A moment hierarchy for Fe₁₆ as a Möbius ladder with 8 rungs

All 16 sites are Fe³⁺ (s = 5/2). H = Σ J Sᵢ·Sⱼ over 24 bonds (model values, cm⁻¹):
J = 50 on 1–2, 1–16, 2–3, 3–4, 4–5, 5–6, 6–7, 7–8, 8–9, 9–10, 10–11, 11–12, 12–13, 13–14, 14–15, 15–16
J = 30 on 1–9, 2–10, 3–11, 4–12, 5–13, 6–14, 7–15, 8–16
It has 2.8×10¹² states and 32 site symmetries. Enclose its ground-state energy E₀.

Bounds are rounded outwards (lower ones down, upper ones up), and μ is rounded up. Gaps and percentages come from the printed bounds.

Luttinger–Tisza. The matrix J has det(x − J) = (x + 70)(x − 30)²(x − 130)(x² − 60x − 4100)²(x⁴ + 120x³ − 4600x² − 492000x + 4310000)². Its lowest eigenvalue is about −122.39 (2-fold), so J + μ ⪰ 0 for μ = 122.39. Then H + ½Σ μSᵢ² is a sum of squares, and E₀ ≥ −½Σ μ s(s+1) = −½(16×122.39×8.75) ≥ −8567.3. With s² instead, unentangled states have ⟨H⟩ ≥ −6119.5.

Or split H into solvable pieces and their symmetry images, and add up the minima. S(A) sums the spins on the sites A:
  15 S₁·S(2,9,16) ≥ −15×(5/2)×(15/2 + 1) = −318.75 [16 images]
  10 S₁·S(2,16) ≥ −10×(5/2)×(5 + 1) = −150 [16 images]
Pairs in several pieces get their full J: 2×15 + 2×10 = 50 on 1–2; 2×15 = 30 on 1–9 (and pairs equivalent by symmetry). So E₀ ≥ −16×318.75 − 16×150 = −7500. Luttinger–Tisza's optimum would make 15 S₁·S(2,9,16) ≈ −374, below its minimum.

Matrix-product states of spin 0 keeping 10, 30, 100 and 300 multiplets (29 s) certify E₀ ≤ −6628.3, −6820.1, −6843.8 and −6845.2. From below, minimize ⟨H⟩ over moments that obey ⟨O†O⟩ ≥ 0 for O in a growing span of operators, and two commutator conditions that any ground state meets. Quadratics are Sᵢ·Sⱼ, Sᵢ×Sⱼ and the symmetric traceless tensors SᵢᵃSⱼᵇ (also with i = j). Gaps are relative to the best trial energy, −6845.2:
  the identity and the 16 spins, which is Luttinger–Tisza with the best μ (8 moments, <0.1 s): E₀ ≥ −8567.2, gap 25%
  + quadratics on the 24 bonds (67 moments, 0.1 s): E₀ ≥ −6947.1, gap 1.5%
  + quadratics on 56 pairs within distance 2 (180 moments, 0.2 s): E₀ ≥ −6929.5, gap 1.2%
  + quadratics on all 120 pairs (284 moments, 0.7 s): E₀ ≥ −6906.3, gap 0.89%
  + ⟨[H, Sᵢ·Sⱼ×Sₖ]⟩ = 0 (284 moments, 0.5 s): E₀ ≥ −6903.9, gap 0.86%
  + ⟨[O†, [H, O]]⟩ ≥ 0 (284 moments, 2 s): E₀ ≥ −6888.5, gap 0.63%
  + Sᵢ(Sⱼ·Sₖ) and Sᵢ·Sⱼ×Sₖ on connected sites (926 moments, 4 s): E₀ ≥ −6853.2, gap 0.12%
So −428.33 ≤ E₀/16 ≤ −427.82. Entanglement gains at least −6119.5 + 6845.2 = 725.7 cm⁻¹, and the enclosure's width, 8, is 1.1% of that.

The quadratics gain 1660.9 in reaching −6906.3. That bound falls to −7034.9 (8% of the gain lost) without Sᵢ·Sⱼ, falls to −8112.5 (73% of the gain lost) without Sᵢ×Sⱼ and falls to −6909.5 (under 1% of the gain lost) without the tensors.

Uncertified mean ⟨Sᵢ·Sⱼ⟩ in the last relaxation (trial state in brackets), for 104 of the 120 pairs:
  distance 1: −6.58 (−6.57) on 16 pairs like 1–2, −6.63 (−6.64) on 8 pairs like 1–9
  distance 2: 4.20 (4.19) on 16 pairs like 1–3, 5.52 (5.52) on 16 pairs like 1–8
  distance 3: −2.22 (−2.21) on 16 pairs like 1–4, −4.12 (−4.12) on 16 pairs like 1–7
  distance 4: 0.0004 (−0.001) on 16 pairs like 1–5
The pieces' gap of 9.6% arises as the trial state's unrounded correlations give 15 S₁·S(2,9,16) ≈ −297 against −318.75 and 10 S₁·S(2,16) ≈ −131 against −150.

With ⟨H⟩ at most the trial energy, quadratics and commutators certify that in any ground state ⟨Sᵢ·Sⱼ⟩, averaged over the 16 pairs like 1–2, is in [−6.68, −6.5], below the unentangled limit −6.25. Likewise S(S+1) ≤ 5.8, so the total spin is at most 1.